A one-dimensional atom A₂BC with contact forces

The real line holds two bosons A of mass 1 and charge −1, one particle B of mass 1 and charge 1 and a fixed centre C of charge 4. H = Σpᵢ²/2mᵢ + Σgᵢⱼδ(xᵢ − xⱼ) over six pairs (ħ = 1), with the charges' products g(AA) = 1, g(AB) = −1, g(AC) = −4 and g(BC) = 4. Is A₂BC stable, and where is the bottom E of its spectrum?

Decimal bounds are rounded outwards (lower ones down, upper ones up). Percentages come from the printed bounds.

A pair of reduced mass μ has the cusp exp(−κ|x|), with κ = −μg: κ(AA) = −1 × 1/2 = −1/2, κ(AB) = 1 × 1/2 = 1/2, κ(AC) = 4 × 1 = 4 and κ(BC) = −4 × 1 = −4. So AB is bound at −½ × 1/2 × 1 = −1/4 and AC is bound at −½ × 4 × 4 = −8.

Share each particle's kinetic energy equally among its attractive pairs (two for A, two for B), which then have reduced masses μ(AB) = 1 and μ(AC) = 2. Dropping the AA and BC repulsion leaves E ≥ −Σμg²/2 = −33.

Barta: E is at least the least Hψ/ψ of any positive ψ. The product ψ of the six cusps cancels every δ, and decays in each gap at the rate a = Σκ of the pairs spanning it. With vᵢ = −∂ᵢ ln ψ/mᵢ, the six orderings up to reflection have
ordering | a | v | Hψ/ψ = −Σ½mv²
AABC | 4, 9, 4 | −4, −5, 5, 0 | −8 − 25/2 − 25/2 = −33
AACB | 4, 9, −3 | −4, −5, 0, −3 | −8 − 25/2 − 9/2 = −25
ABAC | 4, 0, 4 | −4, 4, −4, 0 | −8 − 8 − 8 = −24
ABCA | 4, 0, 4 | −4, 4, 0, 4 | −8 − 8 − 8 = −24
ACAB | 4, 0, −3 | −4, 0, 3, −3 | −8 − 9/2 − 9/2 = −17
BAAC | −3, 0, 4 | 3, −3, −4, 0 | −9/2 − 9/2 − 8 = −17
The least value, in AABC, proves E ≥ −33. The rate between B and A₂C is −3, so ψ is not normalizable and is no trial state.

The v need not be a gradient. Squaring ∂ᵢ + mᵢvᵢ proves E ≥ −max Σ½mv² whenever the separation speeds of two neighbours, before and after their exchange, add up to at least −2g: −2 for AA, 2 for AB, 8 for AC and −8 for BC. The centre C keeps v = 0. The optimum rounds to this, with v reversed and negated in mirror images.
ordering | v | Σ½mv²
AABC | −1.67, −2.67, 4.34, 0 | 14.3767
AACB | −3.26, −4.26, 0, 0 | 14.3876
ABAC | −3.34, 0.92, −4.09, 0 | 14.36505
ABCA | −2.6, 2.59, 0, 3.91 | 14.3781
ACAB | −3.8, 0, 3.74, 0.55 | 14.36505
BAAC | −0.94, −3.2, −4.2, 0 | 14.3818
In ACAB, for instance, AC has 3.8 + 4.2 = 8 with CAAB, CA has 3.74 + 4.26 = 8 with AACB and AB has −3.19 + 5.19 = 2 with ACBA. Hence E ≥ −14.3876.

For an upper bound, let the rate in a gap depend freely on the two groups that it separates: a = 3.6 for A–ABC, 0.01 for B–A₂C, 7.8 for C–A₂B, 7.9 for A₂–BC and 3.6 for AB–AC.
ordering | probability, rounded to sum to 1 | v | Σ½mv² | contacts Σga
AABC | 0.0003 | −3.6, −4.3, 0.1, 0 | 15.73 | 3.6 − 7.9 + 31.2 = 26.9
AACB | 0.2371 | −3.6, −4.3, 0, 0.01 | 15.73 | 3.6 − 31.6 + 0.04 = −27.96
ABAC | 0.0007 | −3.6, 0, −4.2, 0 | 15.30 | −3.6 − 3.6 − 31.2 = −38.4
ABCA | 0.0014 | −3.6, 0, 0, 3.6 | 12.96 | −3.6 + 14.4 − 14.4 = −3.6
ACAB | 0.5203 | −3.6, 0, 3.59, 0.01 | 12.92 | −14.4 − 14.4 − 0.01 = −28.81
BAAC | 0.2402 | −0.01, −3.59, −4.2, 0 | 15.26 | −0.01 + 3.6 − 31.2 = −27.61
The unrounded entries give E ≤ −14.1206, and sums of 3, 8 and 24 such functions, with identical particles told apart and then symmetrized, give −14.1287, −14.1519 and −14.1561 (1.0 s).

Against E ≤ −14.1561, relative gaps are 133% for shared kinetic energy, 133% for Barta and 1.5% for the unrounded v, whose bound is −14.3750 (20 ms). Dropping the AA repulsion lowers that to −16.148. Dropping the BC repulsion lowers that to −15.576.

The same bound on the fragments gives thresholds of at least −14.1878 for B + A₂C, −33/4 for AB + AC, at least −8.0268 for A + ABC, at least −0.4445 for C + A₂B and 0 for A₂ + BC. The upper bound is not below the value for B + A₂C, so stability is left open.